He₂³⁺ at a bond length of 8, lowest πg state: finding a lower bound with a short, complete proof

An electron moves around two fixed nuclei on the z axis: A, of charge 2, at z = −4, and B, of charge 2, at z = 4. Its distances are a from A and b from B. E is the lowest level with angular momentum 1 about the z axis that is odd in z. In atomic units, without the constant Coulomb energy between A and B,
  H = −∇²/2 + V, with V = −2/a − 2/b.
A large variational calculation gives a computed E, which guides the searches but is not used in the proofs. The task is to prove a lower bound without a basis set, and to find an upper bound.

Use the prolate spheroidal coordinates λ = (a + b)/8 and μ = (a − b)/8, and let p = λ² − μ², so that λ ≥ 1, −1 ≤ μ ≤ 1 and V = −λ/p. The lowest state is unique and has no nodes beyond those that its symmetry forces, so it is χ times a function of λ and μ that is even in μ, where χ = (x + iy)z. As ∇²χ = 0, ∇²(χf) = χΔf, where Δf = ∇²f + 2∇χ·∇f/χ. Then
  |∇λ|² = (λ² − 1)/(16p), |∇μ|² = (1 − μ²)/(16p), ∇λ·∇μ = 0, Δλ = 3λ/(8p) − 1/(8λp), Δμ = 1/(8μp) − 3μ/(8p).

The local energy of φ = χ exp(−S) is
  W = Hφ/φ = V + ΔS/2 − |∇S|²/2.
For any state ψ of this form, integration by parts gives ⟨ψ|H − W|ψ⟩ = ∫|∇ψ − ψ∇φ/φ|²/2 ≥ 0, so E ≥ inf W (Barta's inequality). Here S must be finite inside the region. It may have cusps, but no kink across a surface, which would add a delta function to W. To be checked by hand, the proof must be short, so allow at most 20 terms in the numerator of W minus a constant, as one fraction in λ and μ. Limits are for ε → 0⁺. Proved bounds are rounded outwards, the window comes from the printed bounds, and its percentage is rounded up.

A beam search adds simple terms to S one at a time, within that limit, with constants sized from the variational calculation. At each step it keeps up to three forms of S, judged by their gap to the computed E and the length of the numerator, and in all it tries about 80. The steps below retrace the winning form, and show in hindsight that all but the last fall short of the final bound. Each new term is compared with others that are picked afterwards, from those that do clearly worse, or from the best few of those that are too long for the search.

Start with S = αλ, for which
  W = −α/(16λp) − α²(λ² − 1)/(32p) + (3α − 16)λ/(16p).
A search over simple configurations finds a few that bound inf W from above.
  At λ = 1 + ε, μ = 1 (at B), εW tends to C₁ = α/16 − 1/2, which must not be negative.
  At λ = 1.5, μ = 1 (on the axis, 2.0 from B), W is W₁ = −α²/32 + 23α/120 − 6/5.
So inf W ≤ W₁ + 4C₁ = −α²/32 + 53α/120 − 16/5 = −2951/1800 − (15α − 106)²/7200. Whatever the coefficients, that is at most −1.63.

Some candidates for a term βf, with all the coefficients optimized (computed):
  f | terms in the numerator | best β | inf W
  μ²/λ | 9 | −1.8 | −0.83
  μ²/(1 + μ²) | 21 | −4.3 | −1.07
  1/(3 + μ) + 1/(3 − μ) | 21 | −19 | −0.82
  ln(0.5 + λ) | 9 | 2.0 | −1.59
  μ⁶ | 9 | −0.80 | −0.97
  μ² | 6 | −1.6 | −0.81
Another candidate within the limit, μ²/(3 + λ), does better at this step. But the winning form has f = μ², for which Δf = (3 − 7μ²)/(8p), so that S = αλ + βμ² and
  W = −α/(16λp) + β(1 − μ²)/(16p) + β/(8p) − α²(λ² − 1)/(32p) + (3α − 16)λ/(16p) − 3βμ²/(8p) − β²μ²(1 − μ²)/(8p).
A search over simple configurations finds a few that bound inf W from above.
  At λ = 1/ε + 1, μ = 0 (far away, in the midplane), W tends to W₁ = −α²/32.
  At λ = 1, μ = 0.75 (between A and B, 1.0 from B), W is W₂ = −9β²/128 + 2α/7 − 15β/112 − 16/7.
  At λ = 2, μ = 1 (on the axis, 4.0 from B), W is W₃ = −α²/32 + 11α/96 − β/12 − 2/3.
So inf W ≤ 3W₁/8 + W₂/2 + W₃/8 = −α²/64 − 9β²/256 + 845α/5376 − 13β/168 − 103/84, which is concave. Whatever the coefficients, that is at most −0.788.

Some candidates for a term γf, with all the coefficients optimized (computed):
  f | terms in the numerator | best γ | inf W
  1/λ | 8 | −0.35 | −0.758
  ln(3 + λ + μ) + ln(3 + λ − μ) | 24 | 3.4 | −0.760
  1/(3 + μ) + 1/(3 − μ) | 22 | 22 | −0.793
  μ²/(0.5 + λ) | 19 | −0.94 | −0.780
The winning form has f = 1/λ, for which Δf = −1/(4λp), so that S = αλ + βμ² + γ/λ and
  W = γ(λ² − 1)/(16λ³p) + γ/(16λ³p) − (α + 3γ)/(16λp) + β(1 − μ²)/(16p) + β/(8p) + (3α − 16)λ/(16p) − 3βμ²/(8p) − β²μ²(1 − μ²)/(8p) − (α − γ/λ²)²(λ² − 1)/(32p).
A search over simple configurations finds a few that bound inf W from above.
  At λ = 1.25, μ = 0.75 (2.0 from B), W is W₁ = −9α²/512 + 9αγ/400 − 63β²/2048 − 9γ²/1250 + 59α/320 − 15β/256 − γ/10 − 5/4.
  At λ = 1, μ = 2/3 (between A and B, 1.3 from B), W is W₂ = −β²/18 + 9α/40 − β/80 − 9γ/40 − 9/5.
  At λ = 2, μ = 1 (on the axis, 4.0 from B), W is W₃ = −α²/32 + αγ/64 − γ²/512 + 11α/96 − β/12 − γ/48 − 2/3.
So inf W ≤ 4W₁/5 + W₂/15 + 2W₃/15 = −7α²/384 + 241αγ/12000 − 1957β²/69120 − 14449γ²/2400000 + 8α/45 − 847β/14400 − 22γ/225 − 272/225, which is concave. Whatever the coefficients, that is at most −0.7448.

Some candidates for a term δf, with all the coefficients optimized (computed):
  f | terms in the numerator | best δ | inf W
  ln(1 + μ²) | 20 | −1.3 | −0.7431
  μ²/(1 + μ²) | 32 | −0.83 | −0.7460
  μ⁶ | 12 | 0.086 | −0.7487
The winning form has f = ln(1 + μ²), for which Δf = (2(3 − 7μ²)/(1 + μ²) + 4(μ⁴ − μ²)/(1 + μ²)²)/(16p), so that S = αλ + βμ² + γ/λ + δ ln(1 + μ²).
The optimum has α ≈ 4.83, β ≈ −0.801, γ ≈ −0.334 and δ ≈ −1.27. To leave room to round the coefficients, aim for E ≥ −0.7432. No short proof of that is found, so settle for E ≥ −0.7435.

Round the coefficients to fractions one at a time, optimizing the rest again. Repeat with larger denominators, and keep the shortest proof found. With S = 29λ/6 − 4μ²/5 − 1/(3λ) − 19 ln(1 + μ²)/15,
  p(V + 0.7435) = 1487λ²/2000 − λ − 1487μ²/2000
  pΔS/2 = 29λ/32 − 25/(96λ) − 3/20 + 7μ²/20 − 19/(80(1 + μ²)) + 133μ²/(240(1 + μ²)) + 19μ²/(120(1 + μ²)²) − 19μ⁴/(120(1 + μ²)²)
  p|∇S|²/2 = (1/(3λ²) + 29/6)²(λ² − 1)/32 + (1 − μ²)(−8μ/5 − 38μ/(15(1 + μ²)))²/32
The variables separate, as p(W + 0.7435) = F + G with
  F = −25/(96λ) − 3λ/32 + 1487λ²/2000 − (1/(3λ²) + 29/6)²(λ² − 1)/32
  G = −3/20 − 947μ²/2000 + 2μ⁴/25 − 19/(80(1 + μ²)) + 361μ²/(1200(1 + μ²)) + 19μ⁴/(75(1 + μ²)) − 19μ²/(450(1 + μ²)²) + 19μ⁴/(450(1 + μ²)²)
Numerically, F is lowest near λ = 1.16, at 0.38838, and G near μ = 0.84, at −0.38813. As p > 0, it is enough to prove F ≥ 0.3883 and G ≥ −0.3883.
Clearing the denominators of F,
  N = 720000λ⁴(F − 0.3883) = 2500 + 70000λ² − 187500λ³ + 173549λ⁴ − 67500λ⁵ + 9695λ⁶
Put λ = 1 + v, with v ≥ 0. Then
  N = 744 − 7634v + 19219v² + 25596v³ − 18526v⁴ − 9330v⁵ + 9695v⁶
Rounding each coefficient down gives N ≥ 20Q, where
  Q = 37 − 385v + 950v² + 1250v³ − 950v⁴ − 470v⁵ + 480v⁶
    Its terms come closest to cancelling near v = 0.17, so try simple squares, including some that are small there, and choose among them by linear programming:
    = 9v(3 − 20v + 12v²)²/2 + 100v⁴(3 − 2v)² + 10(1 − 6v)² + 3(3 − 17v + 10v²)² + v/2 + 83v² + 146v³ + 10v⁴ + 82v⁵ + 80v⁶
Clearing the denominators of G,
  M = 90000(1 + μ²)²(0.3883 + G) = 72 + 2179μ² − 2908μ⁴ − 5415μ⁶ + 7200μ⁸
Using the symmetry, take 0 ≤ μ ≤ 1. Then rounding each coefficient down gives M ≥ 2R, where
  R = 36 + 1085μ² − 1455μ⁴ − 2710μ⁶ + 3600μ⁸
    Its terms come closest to cancelling near μ² = 0.71, so try simple squares, including some that are small there, and choose among them by linear programming:
    = 20μ²(1 − μ⁴)(5 − 7μ²)² + 30(1 + 9μ²)(1 − 2μ⁴)² + 230μ⁴(2 − 3μ²)² + 2(1 − μ²)³(2 + 163μ² + 54μ⁴) + 2 + μ² + 3μ⁴ + 12μ⁸ + 8μ¹⁰
In the final forms, every term is a product of squares and of factors that are nonnegative in the allowed ranges, so W ≥ −0.7435 everywhere, and E ≥ −0.7435.

For an upper bound, try ψ = χP exp(−S), with S = αλ and P a polynomial. With the parameters optimized (computed), a constant polynomial gives −0.68389.
For one more term in it, seven candidates are tried. The best, and a few of those that do clearly worse, would give:
  λ²: −0.68391
  μ²: −0.73825
  λ: −0.68389
  μ⁴: −0.74005
Keep μ⁴.
The other six are tried for the next term, and are listed in the same way:
  μ²: −0.74192
  λ²μ²: −0.74178
  λ³: −0.74006
Keep μ².

Take S = 5λ and P = 2 + 5μ⁴ + 3μ². By the variational principle E ≤ ⟨WP² + |∇P|²/2⟩/⟨P²⟩, where ⟨X⟩ is the mean of X with weight |χ|² exp(−2S). Here
  W = V + ΔS/2 − |∇S|²/2 = −(10/λ − 25 + 2λ + 25λ²)/(32p)
  P² = 4 + 12μ² + 29μ⁴ + 30μ⁶ + 25μ⁸
  |∇P|²/2 = (9μ² + 51μ⁴ + 40μ⁶ − 100μ⁸)/(8p)
The volume element times |χ|² is proportional to λ²μ²(1 − μ²)(λ² − 1)(λ² − μ²), with μ from 0 to 1 and λ from 1 to ∞. Every integrand is then a polynomial times exp(−kλ), and the integrals Aₙ of λⁿ exp(−kλ) obey Aₙ = A₀ + nAₙ₋₁/k.
With the exact means, ⟨P²⟩ ≈ 19.68396 and ⟨WP² + |∇P|²/2⟩ ≈ −14.60374, which proves E ≤ −0.74191.

Together, −0.7435 ≤ E ≤ −0.74191, a window of 0.00159. The continuum for this symmetry starts at 0, so the state is bound, and the window is at most 0.22% of its binding energy.